Frustration among eleven commuting Pauli strings on four qubits

Each site has a spin ½ with Pauli matrices X, Y, Z, and a string is a product of these. Using the relations among its commuting terms, find the lowest eigenvalue E₀ of
  (a) H = −5X₁X₃ + 3X₂Y₄ + 3Z₁X₂Z₃ − 4Y₁X₂Y₃ + 3X₁Z₂Z₄ − 4X₁Y₂X₄ + 2Z₁Z₃Y₄ − 5Y₁Y₃Y₄ + 3Y₂X₃X₄ − 3Z₂X₃Z₄ − 5Y₁Y₂Z₃Z₄
  (b) H = −X₁Y₃ + 2X₂Z₄ − 3Y₁X₂X₃ + Z₁X₂Z₃ − X₁Z₂X₄ − X₁Y₂Y₄ + Y₁X₃Z₄ − 3Z₁Z₃Z₄ + 2Y₂Y₃Y₄ − Y₁Y₂Z₃X₄ − Z₁Z₂X₃Y₄
  (c) H = Z₁Z₃ − Z₂Y₄ + Y₁Z₂Y₃ + X₁Z₂X₃ + Z₁Y₂X₄ − Z₁X₂Z₄ + Y₁Y₃Y₄ − X₁X₃Y₄ − X₂Z₃Z₄ + Y₂Z₃X₄ − Y₁X₂X₃X₄
  (d) H = −4X₁Z₃ − 3Z₂X₄ − 4Z₁Z₂X₃ − 2Y₁Z₂Y₃ − 2X₁Y₂Y₄ − 2X₁X₂Z₄ + 4Y₁Y₃X₄ + 2Z₁X₃X₄ − 4X₂Z₃Z₄ − 2Y₂Z₃Y₄ + 3X₁Z₂Z₃X₄

(a) Give each string the sign that H favours: g₁ = X₁X₃, g₂ = −X₂Y₄, g₃ = −Z₁X₂Z₃, g₄ = Y₁X₂Y₃, g₅ = −X₁Z₂Z₄, g₆ = X₁Y₂X₄, g₇ = −Z₁Z₃Y₄, g₈ = Y₁Y₃Y₄, g₉ = −Y₂X₃X₄, g₁₀ = Z₂X₃Z₄, g₁₁ = Y₁Y₂Z₃Z₄. With the projectors uₖ = (1 − gₖ)/2,
  H = −40 + 10u₁ + 6u₂ + 6u₃ + 8u₄ + 6u₅ + 8u₆ + 4u₇ + 10u₈ + 6u₉ + 6u₁₀ + 10u₁₁.

Where a product is −1, at least one factor is −1. Among the frustrated products are
  g₁g₅g₁₀ = (−Z₂X₃Z₄)(Z₂X₃Z₄) = −1, so u₁ + u₅ + u₁₀ ≥ 1
  g₁g₆g₉ = (Y₂X₃X₄)(−Y₂X₃X₄) = −1, so u₁ + u₆ + u₉ ≥ 1
  g₂g₄g₈ = (−Y₁Y₃Y₄)(Y₁Y₃Y₄) = −1, so u₂ + u₄ + u₈ ≥ 1
  g₆g₇g₁₁ = (−Y₁Y₂Z₃Z₄)(Y₁Y₂Z₃Z₄) = −1, so u₆ + u₇ + u₁₁ ≥ 1
With weights 6, 4, 6 and 4 they add up to 10u₁ + 6u₂ + 6u₄ + 6u₅ + 8u₆ + 4u₇ + 6u₈ + 4u₉ + 6u₁₀ + 4u₁₁ ≥ 20. No coefficient exceeds H's, so E₀ ≥ −40 + 20 = −20.

The strings g₁, g₂, g₃ and g₅ are independent, so some state has g₁ = g₃ = g₅ = 1, g₂ = −1. In it
  g₄ = g₁g₃ = 1
  g₆ = g₂g₅ = −1
  g₇ = −g₂g₃ = 1
  g₈ = −g₁g₂g₃ = 1
  g₉ = −g₁g₂g₅ = 1
  g₁₀ = −g₁g₅ = −1
  g₁₁ = g₃g₅ = 1
It pays for g₂, g₆ and g₁₀, and has energy −40 + 6 + 8 + 6 = −20. The bounds meet, so E₀ = −20.

(b) Let g₁ = X₁Y₃, g₂ = −X₂Z₄, g₃ = Y₁X₂X₃, g₄ = −Z₁X₂Z₃, g₅ = X₁Z₂X₄, g₆ = X₁Y₂Y₄, g₇ = −Y₁X₃Z₄, g₈ = Z₁Z₃Z₄, g₉ = −Y₂Y₃Y₄, g₁₀ = Y₁Y₂Z₃X₄, g₁₁ = Z₁Z₂X₃Y₄. Then
  H = −17 + 2u₁ + 4u₂ + 6u₃ + 2u₄ + 2u₅ + 2u₆ + 2u₇ + 6u₈ + 4u₉ + 2u₁₀ + 2u₁₁.

Among the frustrated products are
  g₁g₃g₄ = (Z₁X₂Z₃)(−Z₁X₂Z₃) = −1, so u₁ + u₃ + u₄ ≥ 1
  g₅g₇g₁₁ = (−Z₁Z₂X₃Y₄)(Z₁Z₂X₃Y₄) = −1, so u₅ + u₇ + u₁₁ ≥ 1
With weights 2 and 2 they add up to 2u₁ + 2u₃ + 2u₄ + 2u₅ + 2u₇ + 2u₁₁ ≥ 4, so E₀ ≥ −17 + 4 = −13.

The strings g₁, g₂, g₃ and g₅ are independent, so some state has g₁ = g₅ = −1, g₂ = g₃ = 1. In it
  g₄ = −g₁g₃ = 1
  g₆ = −g₂g₅ = 1
  g₇ = g₂g₃ = 1
  g₈ = −g₁g₂g₃ = 1
  g₉ = g₁g₂g₅ = 1
  g₁₀ = g₁g₃g₅ = 1
  g₁₁ = −g₂g₃g₅ = 1
It pays for g₁ and g₅, and has energy −17 + 2 + 2 = −13. The bounds meet, so E₀ = −13.

(c) Let g₁ = −Z₁Z₃, g₂ = Z₂Y₄, g₃ = −Y₁Z₂Y₃, g₄ = −X₁Z₂X₃, g₅ = −Z₁Y₂X₄, g₆ = Z₁X₂Z₄, g₇ = −Y₁Y₃Y₄, g₈ = X₁X₃Y₄, g₉ = X₂Z₃Z₄, g₁₀ = −Y₂Z₃X₄, g₁₁ = Y₁X₂X₃X₄. Then
  H = −11 + 2u₁ + 2u₂ + 2u₃ + 2u₄ + 2u₅ + 2u₆ + 2u₇ + 2u₈ + 2u₉ + 2u₁₀ + 2u₁₁.

Among the frustrated products are
  g₁g₅g₁₀ = (Y₂Z₃X₄)(−Y₂Z₃X₄) = −1, so u₁ + u₅ + u₁₀ ≥ 1
  g₂g₄g₈ = (−X₁X₃Y₄)(X₁X₃Y₄) = −1, so u₂ + u₄ + u₈ ≥ 1
With weights 2 and 2 they add up to 2u₁ + 2u₂ + 2u₄ + 2u₅ + 2u₈ + 2u₁₀ ≥ 4, so E₀ ≥ −11 + 4 = −7.

The strings g₁, g₂, g₃ and g₅ are independent, so some state has g₁ = −1, g₂ = g₃ = g₅ = 1. In it
  g₄ = g₁g₃ = −1
  g₆ = g₂g₅ = 1
  g₇ = g₂g₃ = 1
  g₈ = −g₁g₂g₃ = 1
  g₉ = −g₁g₂g₅ = 1
  g₁₀ = −g₁g₅ = 1
  g₁₁ = −g₁g₃g₅ = 1
It pays for g₁ and g₄, and has energy −11 + 2 + 2 = −7. The bounds meet, so E₀ = −7.

(d) Let g₁ = X₁Z₃, g₂ = Z₂X₄, g₃ = Z₁Z₂X₃, g₄ = Y₁Z₂Y₃, g₅ = X₁Y₂Y₄, g₆ = X₁X₂Z₄, g₇ = −Y₁Y₃X₄, g₈ = −Z₁X₃X₄, g₉ = X₂Z₃Z₄, g₁₀ = Y₂Z₃Y₄, g₁₁ = −X₁Z₂Z₃X₄. Then
  H = −32 + 8u₁ + 6u₂ + 8u₃ + 4u₄ + 4u₅ + 4u₆ + 8u₇ + 4u₈ + 8u₉ + 4u₁₀ + 6u₁₁.

Among the frustrated products are
  g₂g₃g₈ = (Z₁X₃X₄)(−Z₁X₃X₄) = −1, so u₂ + u₃ + u₈ ≥ 1
  g₂g₄g₇ = (Y₁Y₃X₄)(−Y₁Y₃X₄) = −1, so u₂ + u₄ + u₇ ≥ 1
  g₅g₉g₁₁ = (X₁Z₂Z₃X₄)(−X₁Z₂Z₃X₄) = −1, so u₅ + u₉ + u₁₁ ≥ 1
  g₆g₁₀g₁₁ = (X₁Z₂Z₃X₄)(−X₁Z₂Z₃X₄) = −1, so u₆ + u₁₀ + u₁₁ ≥ 1
  g₃g₈g₉g₁₀ = (−Z₂X₄)(X₂Z₃Z₄)(Y₂Z₃Y₄) = (−Y₂Z₃Y₄)(Y₂Z₃Y₄) = −1, so u₃ + u₈ + u₉ + u₁₀ ≥ 1
With weights 2, 4, 4, 2 and 2 they add up to 6u₂ + 4u₃ + 4u₄ + 4u₅ + 2u₆ + 4u₇ + 4u₈ + 6u₉ + 4u₁₀ + 6u₁₁ ≥ 14, so E₀ ≥ −32 + 14 = −18.

The strings g₁, g₂, g₃ and g₅ are independent, so some state has g₁ = g₃ = 1, g₂ = g₅ = −1. In it
  g₄ = g₁g₃ = 1
  g₆ = g₂g₅ = 1
  g₇ = −g₁g₂g₃ = 1
  g₈ = −g₂g₃ = 1
  g₉ = g₁g₂g₅ = 1
  g₁₀ = g₁g₅ = −1
  g₁₁ = −g₁g₂ = 1
It pays for g₂, g₅ and g₁₀, and has energy −32 + 6 + 4 + 4 = −18. The bounds meet, so E₀ = −18.